Random isotopes in a harmonic kagome lattice: the zero-point energy

Atoms of mass 1 on the infinite kagome lattice (corner-sharing triangles) have one displacement x each. A site has 4 neighbours. A bond costs ½K(x_i − x_j)², with K = 1, and each site has a tether x². Independently, with probability 3/4, each atom has its mass multiplied by 1/9.
Bound the quantum ground-state energy per atom, e, with ħ = 1.

Bounds and ranges, including those in percent, are rounded outwards (lower ends down, upper ends up). Gaps and other percentages come from the printed bounds.

Let ξ = 1 or 9 be the factor on an atom's inverse mass, so that ξ_k = ⟨ξᵏ⟩ = 7, 61, 547, 4921, 44287. With D the force-constant matrix in mass-weighted coordinates, e = ½ tr √D per atom. This is 1.204770 to 1.204771 if every ξ = 1, and 3.614310 to 3.614311 if every ξ = 9. It is jointly concave in the ξ's and, as a trace norm, jointly convex in their square roots. By Jensen's inequality, the uniform crystal with ξ = 7 gives e ≤ 3.188, and that with ξ = 25/4 = ⟨√ξ⟩² gives e ≥ 3.011. The latter is also the energy of two pure domains, up to rounding.

At most μ₀ = 1 mode per atom can have ω > 0. The moments μ_k = tr Dᵏ per atom are sums over closed walks on the atoms. Staying has the weight 6/m, and stepping along a bond −K/m. Using one atom j times brings a factor ξ_j:
μ₁ = 6ξ₁ = 42
μ₂ = 36ξ₂ + 4ξ₁² = 2392
μ₃ = 216ξ₃ + 72ξ₁ξ₂ − 4ξ₁³ = 147524
μ₄ = 1296ξ₄ + 576ξ₁ξ₃ + 292ξ₂² − 72ξ₁²ξ₂ = 9454444
μ₅ = 7776ξ₅ + 4320ξ₁ξ₄ + 4440ξ₂ξ₃ − 360ξ₁²ξ₃ − 380ξ₁ξ₂² − 40ξ₁³ξ₂ = 620952372

Now 2e sums ω over the modes, and μ_k sums ω²ᵏ. By Hölder's inequality, e ≤ ½√(μ₀μ₁) ≤ 3.2404 and e ≥ ½√(μ₁³/μ₂) ≥ 2.7826. Polynomials that are nonnegative for ω ≥ 0 and have no odd power beyond ω, summed over the modes, do better:
(ω − 4)²(ω − 8)²(ω² + 24ω + 176) = ω⁶ − 192ω⁴ + 19200ω² − 110592ω + 180224 ≥ 0, so 221184e ≤ 180224μ₀ + 19200μ₁ − 192μ₂ + μ₃, or e ≤ 3.0513.
ω(ω − 5)²(ω − 8)²(209ω³ + 5434ω² + 50441ω + 175760) = 209ω⁸ − 38802ω⁶ + 2673089ω⁴ − 102084800ω² + 281216000ω ≥ 0, so 562432000e ≥ 102084800μ₁ − 2673089μ₂ + 38802μ₃ − 209μ₄, or e ≥ 2.9190.

Such polynomials with n double roots need the moments up to μ_2n, and the best roots are Gauss nodes. The moments are exact, from an expansion in the fluctuations of ξ with the listed number of terms.
n | μ_2n/μ_(2n−1) | terms | e ≥ | e ≤ | gap/upper bound | seconds from n − 1 to n
2 | 64.1 | 188 | 2.920 | 3.049 | 4.2% | 0.003
3 | 66.8 | 1037 | 2.980 | 3.020 | 1.3% | 0.005
4 | 68.2 | 5273 | 3.0089 | 3.0168 | 0.26% | 0.01
5 | 69.1 | 25925 | 3.01393 | 3.01634 | 0.080% | 0.05
6 | 69.7 | 124684 | 3.01489 | 3.01616 | 0.042% | 0.3
8 | 70.4 | 2717827 | 3.015922 | 3.016050 | 0.0042% | 10
In all, 3.015922 ≤ e ≤ 3.016050.

The random mixture lies 0.132% to 0.137% above two pure domains, so zero-point motion strictly favours demixing. At other probabilities, with n = 7:
probability | μ₁ | μ₂ | e ≥ | e ≤ | excess over domains
0.1 | 10.8 | 336.96 | 1.44687 | 1.44765 | 0.07% to 0.14%
0.25 | 18 | 792 | 1.81042 | 1.81120 | 0.18% to 0.23%
0.5 | 30 | 1576 | 2.41441 | 2.41497 | 0.20% to 0.23%
0.9 | 49.2 | 2896.96 | 3.375216 | 3.375370 | 0.055% to 0.060%